Sturmian bounds for Be₂HeH₄¹³⁺ as a piece of the diamond lattice

Nuclei 1–7, of charges 4, 1, 1, 2, 1, 1, 4, are fixed at (0,0,1), (1,1,2), (2,2,1), (3,1,0), (4,0,1), (5,1,2) and (6,2,1), in units of 0.5/√3. An electron in ℝ³, at distances r₁, …, r₇ from them, has H = −½Δ − 4/r₁ − 1/r₂ − 1/r₃ − 2/r₄ − 1/r₅ − 1/r₆ − 4/r₇ in atomic units. We enclose its ground energy E.

Bounds are rounded outwards (lower ones down, upper ones up), and the ratios Mv/v up for E's lower bound and down for its upper one. Gaps and percentages of −E come from the printed bounds.

The point group C₂ makes the sites within {1,7}, {2,6} and {3,5} equivalent. The table gives the distances Rᵢⱼ, the potential of the other charges Zⱼ, and ⟨H⟩ (rounded up) in each nucleus's own 1s orbital. Distances, overlaps and matrices are shown rounded, but used unrounded.
site | to 1 | to 2 | to 3 | to 4 | to 5 | to 6 | to 7 | Σ Zⱼ/Rᵢⱼ | 1s energy
1 | 0 | 0.5 | 0.816 | 0.957 | 1.15 | 1.5 | 1.83 | 9.04 | −16.9
2 | 0.5 | 0 | 0.5 | 0.816 | 0.957 | 1.15 | 1.5 | 17.0 | −10.3
3 | 0.816 | 0.5 | 0 | 0.5 | 0.816 | 0.957 | 1.15 | 16.6 | −10.6
4 | 0.957 | 0.816 | 0.5 | 0 | 0.5 | 0.816 | 0.957 | 14.8 | −14.9
Site 1 gives E ≤ −16.9, and merging all 14 units of charge gives E ≥ −98.

In the inner product of −½Δ + k²/2, k/rᵢ = Σₙ Pᵢₙ/n, where Pᵢₙ projects on the n² Sturmians of shell n about site i (hydrogen orbitals, all with exponent k). So H ≥ −k²/2 exactly when K = Σ ZᵢPᵢₙ/n is at most k (Birman–Schwinger). Past shell N, replacing 1/n by 1/(N+1) raises K and gives a lower bound on E, while replacing it by 0 gives an upper bound. As Σₙ Pᵢₙ = 1, either leaves a finite matrix.

For N = 1, K ≤ 7 + ½Σ ZᵢPᵢ₁, and that sum's nonzero eigenvalues are those of Mᵢⱼ = S(Rᵢⱼ)Zⱼ, with the overlap S(R) = (1+kR)e^(−kR). For a positive v, the top one lies between the least and greatest (Mv)ᵢ/vᵢ (Collatz–Wielandt). At k = 9.1, S(0.5) = 0.059, S(0.816) = 0.0050, S(0.957) = 0.0016 and the rest are under 0.0005. Here are M, with its columns summed over equivalent sites, and a v:
M | 1,7 | 2,6 | 3,5 | 4 | v | Mv/v
1 | 4.000 | 0.059 | 0.005 | 0.003 | 1 | 4.068
2 | 0.235 | 1.000 | 0.060 | 0.010 | 1 | 1.306
3 | 0.021 | 0.060 | 1.005 | 0.117 | 1 | 1.204
4 | 0.013 | 0.010 | 0.117 | 2 | 1 | 2.141
So K ≤ 7 + 4.068/2 ≤ 9.1, and E ≥ −41.405.
For the upper bound, K ≥ Σ ZᵢPᵢ₁. At k = 4.3, S(0.5) = 0.367, S(0.816) = 0.135, S(0.957) = 0.083, S(1.15) = 0.042, S(1.5) = 0.012 and S(1.83) = 0.0034. Here are M, with its columns summed over equivalent sites, and a v:
M | 1,7 | 2,6 | 3,5 | 4 | v | Mv/v
1 | 4.014 | 0.379 | 0.176 | 0.167 | 6 | 4.317
2 | 1.515 | 1.042 | 0.450 | 0.269 | 3 | 4.551
3 | 0.705 | 0.450 | 1.135 | 0.734 | 2 | 4.660
4 | 0.667 | 0.269 | 0.734 | 2 | 2 | 5.139
So K reaches 4.317 ≥ 4.3, and E ≤ −9.245.

More shells, with k tuned, give these bounds in interval arithmetic. Only functions invariant under C₂ are needed, as the ground state is positive.
N | functions | tail 14/(N+1) | lower | upper | gap/(−E) | time
1 | 4 | 7 | −40.6 | −9.4 | 174% | 20 ms
2 | 18 | 14/3 | −27.2 | −12.1 | 84% | 20 ms
3 | 50 | 7/2 | −22.2 | −14.5 | 43% | 30 ms
4 | 106 | 14/5 | −20.0 | −16.1 | 22% | 40 ms
6 | 320 | 2 | −18.6 | −17.4 | 6.7% | 90 ms
8 | 716 | 14/9 | −18.28 | −17.78 | 2.8% | 0.5 s
11 | 1774 | 7/6 | −18.16 | −17.95 | 1.2% | 3.3 s
From N = 6 to 11 the gap falls like N^−2.9. The upper bound passes site 1's −16.9 by N = 6. An uncertified Ritz calculation in 382 Gaussians gives −18.08.

A cut only misprices the weight beyond it. Here, uncertified, are the N = 11 trial state's weights ⟨Pᵢₙ⟩ in percent, the Gaussians' ⟨1/rᵢ⟩ = −∂E/∂Zᵢ, and the same derivative of the N = 2 lower bound.
site | n=1 | 2 | 3 | 4 | 5 | n>5 | ⟨1/rᵢ⟩ | at N=2
1 | 25.9 | 12.7 | 11.2 | 11.8 | 11.2 | 27.2 | 1.82 | 4.77
2 | 11.8 | 25.4 | 19.2 | 14.7 | 10.6 | 18.3 | 1.51 | 2.55
3 | 10.4 | 25.8 | 25.7 | 17.5 | 8.6 | 12.0 | 1.49 | 2.41
4 | 16.7 | 24.5 | 22.7 | 18.6 | 7.1 | 10.4 | 1.65 | 2.40
So ⟨−½Δ⟩ ≈ −18.08 + 8×1.82 + 2×1.51 + 2×1.49 + 2×1.65 ≈ 5.8. Cutting only some sites from 8 shells to 2 drops the lower bound from −18.28 to −21.85 for {1,7} (20% of −E), −19.02 for {3,5} (4.1%), −19.01 for {2,6} (4.1%) and −18.99 for {4} (4.0%).

Taking one nucleus away, with the others fixed, releases its repulsion less the rise in E:
removed | N | new E | repulsion lost | net energy released
1 | 7 | [−15.38, −15.00] | [36.14, 36.15] | [32.98, 33.58]
2 | 7 | [−17.33, −16.51] | [17.02, 17.03] | [15.3, 16.5]
3 | 7 | [−17.13, −16.25] | [16.63, 16.64] | [14.7, 15.9]
4 | 9 | [−15.54, −15.02] | [29.61, 29.62] | [26.47, 27.21]
Losing nucleus 1 provably releases most among these.